Replacing the long-range repulsion in an acyclic C₁₀H₁₂ non-Kekulé diradical by a short-range lower bound

The molecule is C₁₀H₁₂, with the SMILES [CH2]C=CC(C=C[CH2])=CC=C. Its 10 carbons, numbered in that order, have one π orbital each, and the nine bonds are 1–2–…–7, 8–9–10 and 4–8. The Hamiltonian is H = −t Σ hᵢⱼ + U Σ nᵢ↑nᵢ↓ + Σ Vᵢⱼ(nᵢ − 1)(nⱼ − 1), where hᵢⱼ = Σσ (c†ᵢσ cⱼσ + h.c.) hops along a bond. Here t = 2.4 eV and U = 11.13 eV. The geometry is idealized as flat, with bonds of 1.4 Å and 120° angles; 1–2–3–4, 2–3–4–5, 8–4–5–6, 3–4–8–9, 4–5–6–7 and 4–8–9–10 are trans. The last sum has each pair of atoms once. At r Å apart, Vᵢⱼ is the Mataga–Nishimoto form U/(1 + Ur/14.4) rounded to 0.01 eV, which at the shortest distances gives 5.35 eV at 1.40 Å, 3.87 eV at 2.425 Å and 3.52 eV at 2.80 Å.

E₀ is the lowest energy of this finite Pariser–Parr–Pople model with 10 π electrons. How much of the repulsion can a short-range model keep, while staying below it as an operator?

Bounds are rounded outwards (lower ones down, upper ones up), and the uniform repulsion W is rounded down. Errors come from the printed numbers.

Up to one-body terms the repulsion is ½Σᵢⱼ Vᵢⱼnᵢnⱼ, with Vᵢᵢ = U. Its rows for inequivalent atoms are:
atom 1: 11.13, 5.35, 3.87, 2.88, 2.34, 2.27, 1.87, 2.62, 2.09, 1.87
atom 2: 5.35, 11.13, 5.35, 3.87, 2.88, 2.62, 2.09, 3.52, 2.62, 2.27
atom 3: 3.87, 5.35, 11.13, 5.35, 3.87, 3.52, 2.62, 3.87, 2.88, 2.34
atom 4: 2.88, 3.87, 5.35, 11.13, 5.35, 3.87, 2.88, 5.35, 3.87, 2.88

Put xᵢ = nᵢ − 1, so that Σxᵢ = 0; all eigenvalues below are on such neutral vectors. If V − W is positive semidefinite on them, dropping ½x·(V − W)x can only lower the energy. This is Onsager's argument, and it leaves the repulsion W and a one-body potential. The simpler model's ground state, tried in the full H, also gives an upper bound. A uniform on-site W can be as large as V's least eigenvalue, 4.620 eV, whose charge pattern is (0.06, −0.24, 0.38, −0.62, 0.38, −0.24, 0.06, 0.38, −0.24, 0.06). With W = 4.61 eV, the dropped term's mean in H's numerical ground state is spread over V's eigenvectors as follows.

eigenvalue v | ⟨x²⟩ along it | ½(v − 4.61)⟨x²⟩
4.620 | 0.5158 | 0.003
5.218 (2 modes together) | 0.9213 | 0.280
5.541 | 0.4202 | 0.196
6.637 (2 modes together) | 0.5478 | 0.555
9.499 | 0.1591 | 0.389
13.175 (2 modes together) | 0.0923 | 0.395

A small semidefinite program then chooses, for each of three ranges, a W that is positive semidefinite on neutral vectors and makes that mean nearly least, and V − W ⪰ 0 is checked exactly after rounding. The table has one entry of each symmetry class where some W isn't 0.

atom or pair | V | W on-site | W up to one bond | W up to two bonds
1 | 11.13 | 6.95 | 7.86 | 8.96
2 | 11.13 | 4.04 | 6.08 | 7.62
3 | 11.13 | 5.63 | 5.73 | 6.98
4 | 11.13 | 3.37 | 6.25 | 6.74
1–2 | 5.35 | 0 | 1.38 | 2.69
2–3 | 5.35 | 0 | 0.35 | 1.83
3–4 | 5.35 | 0 | 0.77 | 1.25
1–3 | 3.87 | 0 | 0 | 1.12
2–4 | 3.87 | 0 | 0 | 0.27
3–5 | 3.87 | 0 | 0 | 0.20

Each interacting model's energy is certified by Barta's inequality in Lieb's cone of spin-reflection-positive states, in about 0.4 s. The best determinant found, with Sᶻ = 1, gives −14.733 eV, which is 1.706 eV above the last row's upper bound. Errors are measured from that bound, as shares of this correlation energy.

W | largest eigenvalue of V − W | dropped term's mean in H's state | Σ⟨nᵢ↑nᵢ↓⟩ in the simpler model | E₀ ≥ | E₀ ≤ | lower bound's error
none (Hartree) | 13.18 | 7.941 | degenerate | −27.542 | – | 651%
uniform on-site | 8.57 | 1.818 | 1.58 | −18.515 | −16.121 | 122%
on-site | 7.85 | 1.155 | 1.47 | −17.748 | −16.248 | 77%
up to one bond | 5.27 | 0.516 | 1.39 | −16.993 | −16.395 | 32%
up to two bonds | 1.64 | 0.317 | 1.37 | −16.765 | −16.429 | 19%
all of V | 0.00 | 0.000 | 1.33 | −16.440 | −16.439 | –

Cutting V off in the fluctuations x, while keeping the one-body potential, isn't safe. Taking U alone or U and the bonds' Vᵢⱼ as W leaves least eigenvalues of −6.51 and −7.63 eV in V − W, and gives energies of about −11.208 and −16.345 eV, both above E₀.